Two qubits with YY coupling, and one mode with longitudinal coupling

With Pauli matrices X, Y, Z and an untruncated oscillator a, in units of a's quantum,
H = 0.25Z₁ + 0.5Z₂ + Y₁Y₂ + a†a + 0.8(Z₁ + Z₂)(a + a†).
Bound the ground energy E from below, by sums of squares and by constraints on the ground state's moments.

Bounds are rounded outwards (lower ones down, upper ones up). Gaps and percentages come from the printed numbers, unless stated otherwise.

H is real and commutes with Z₁Z₂. A Ritz state with up to 16 quanta gives E ≤ −3.4025458, which is S ≈ 2.15 below the uncoupled level at −1.250. Dropping the square A†A with A = 0.8(Z₁ + Z₂) + a leaves −1.28 + 0.25Z₁ + 0.5Z₂ + Y₁Y₂ − 1.28Z₁Z₂, so E ≥ −3.8100, a gap of 0.19 S.

Any other squares A†A may be dropped too, if what remains acts on the qubits alone. Letting A combine a, a† and qubit operators of the same symmetry gives −3.4340, closing 92% of that gap. Further terms in A, the best pair first, with the runners-up in brackets:
Z₁a and Z₁a†: −3.402560, 99.997% closed (in their place, the pair with Z₂a would reach about −3.402560 and that with X₁X₂a −3.419727).

Pruned and rounded, such a certificate is H = R + Σ Qᵢⱼvᵢ†vⱼ, with Q positive semidefinite and given by its lower triangle:
v = (1, Z₁, Z₂, Y₁Y₂, Z₁Z₂, a, a†, Z₁a, Z₁a†),
Q = [0.847; 0.005, 0.157; 0.072, −0.123, 0.161; 0.252, 0.014, 0.015, 0.093; 0.556, 0.069, −0.003, 0.248, 0.827; −0.424, −0.023, −0.018, −0.146, −0.419, 0.268; 0.4, 0.022, 0.024, 0.146, 0.394, −0.232, 0.233; 0.4, 0.001, 0.001, 0.146, 0.4, −0.232, 0.232, 0.265; 0.401, 0.023, 0.024, 0.146, 0.394, −0.232, 0.232, 0.232, 0.234].
Expanding reproduces H's terms with oscillators, here up to adjoints:
Z₁a: 0.4 + 0.401 − 0.023 + 0.022 = 0.8
Z₂a: −0.018 + 0.024 + 0.4 + 0.394 = 0.8
a†a: 0.268 + 0.233 + 0.265 + 0.234 = 1
a: −0.424 + 0.4 + 0.001 + 0.023 = 0
iX₁Y₂a: 0.146 − 0.146 = 0
Y₁Y₂a: −0.146 + 0.146 = 0
Z₁Z₂a: 0.001 + 0.024 − 0.419 + 0.394 = 0
a²: −0.232 + 0.232 = 0
Z₁a²: −0.232 + 0.232 = 0
Z₁a†a: −2·0.232 + 2·0.232 = 0
What remains is R = −2.552 − 0.218(Z₁ − Z₂) + 0.496(X₁X₂ + Y₁Y₂) − 0.866Z₁Z₂, whose lowest eigenvalue gives E ≥ −3.418. This short version closes 96% of the first gap.

Allowing every A that is linear in the oscillator is the same as minimizing ⟨H⟩ over moments of degree 2 with all ⟨A†A⟩ ≥ 0, and gives −3.4025510. An eigenstate also has ⟨[H, O]⟩ = 0, which that optimum violates. Of the most violated cases, these four gain most, with shares from unrounded bounds:
[H, X₁X₂a] = 0.8i(X₁Y₂ + Y₁X₂) − X₁X₂a + iX₁Y₂a + 0.5iY₁X₂a + 1.6i(X₁Y₂a² + X₁Y₂a†a + Y₁X₂a² + Y₁X₂a†a) has the mean −0.0066. Imposed alone, it closes 27% of what is left.
[H, Y₁Y₂a] = −0.8i(X₁Y₂ + Y₁X₂) − 0.5iX₁Y₂a − iY₁X₂a − Y₁Y₂a − 1.6i(X₁Y₂a² + X₁Y₂a†a + Y₁X₂a² + Y₁X₂a†a) has the mean 0.0066. Imposed alone, it closes 27% of what is left.
[H, Z₂a²] = −1.6a − 1.6Z₁Z₂a − 2Z₂a² + 2iY₁X₂a² has the mean −0.0041. Imposed alone, it closes 13% of what is left.
[H, Z₁a²] = −1.6a − 1.6Z₁Z₂a − 2Z₁a² + 2iX₁Y₂a² has the mean −0.0041. Imposed alone, it closes 13% of what is left.
A ground state has ⟨O†[H, O]⟩ ≥ 0 as well, since O cannot lower its energy. One case limits the fourth moment:
O = a²: ⟨1.6(Z₁a†²a + Z₂a†²a) + 2a†²a²⟩ ≤ 0.

In the table O runs over the products whose commutator fits the degree, and ⟨Oᵢ†[H, Oⱼ]⟩ is a positive matrix. A row keeps the bound from a subset of its constraints if that came out higher.
constraints | moments | lower bound | gap/S | time
degree 2: squares | 27 | −3.4025510 | 2.4e-6 | 10 ms
and [H, O] | 27 | −3.4025484 | 1.2e-6 | 20 ms
and O†[H, O] | 27 | −3.4025484 | 1.2e-6 | 40 ms
degree 4: squares alone | 65 | −3.4025509 | 2.4e-6 | 40 ms
and O†[H, O] for O = a² | 65 | −3.4025484 | 1.2e-6 | 40 ms
and [H, O] | 65 | −3.4025473 | 7.0e-7 | 40 ms
and O†[H, O] | 65 | −3.4025473* | 7.0e-7 | 0.1 s
*Proved, but the solver was too inaccurate to tell whether these constraints give more.
Squares of degree 4 alone gain nothing beyond numerical accuracy, as their quartic terms cannot cancel. The solver's residuals are bounded with the ground state's ‖aᵏψ‖ ≤ 1.6ᵏ, which follows from taking those powers for O. Maximizing ⟨H⟩ under the last row's constraints gives E ≤ −3.402473 with no trial state.

With ⟨H⟩ held below the Ritz bound, the sixth row encloses these moments of the equal mixture of ground states:
moment | first row's optimum (uncertified) | proved
⟨Z₁⟩ | −0.981 | [−0.9809, −0.9808]
⟨Z₂⟩ | −0.981 | [−0.9809, −0.9808]
⟨Y₁Y₂⟩ | −0.185 | [−0.1850, −0.1849]
⟨Z₁a⟩ | −1.546 | [−1.5457, −1.5456]
⟨Z₂a⟩ | −1.546 | [−1.5457, −1.5456]
⟨a²⟩ | 2.473 | [2.4730, 2.4731]
⟨a†a⟩ | 2.464 | [2.4641, 2.4643]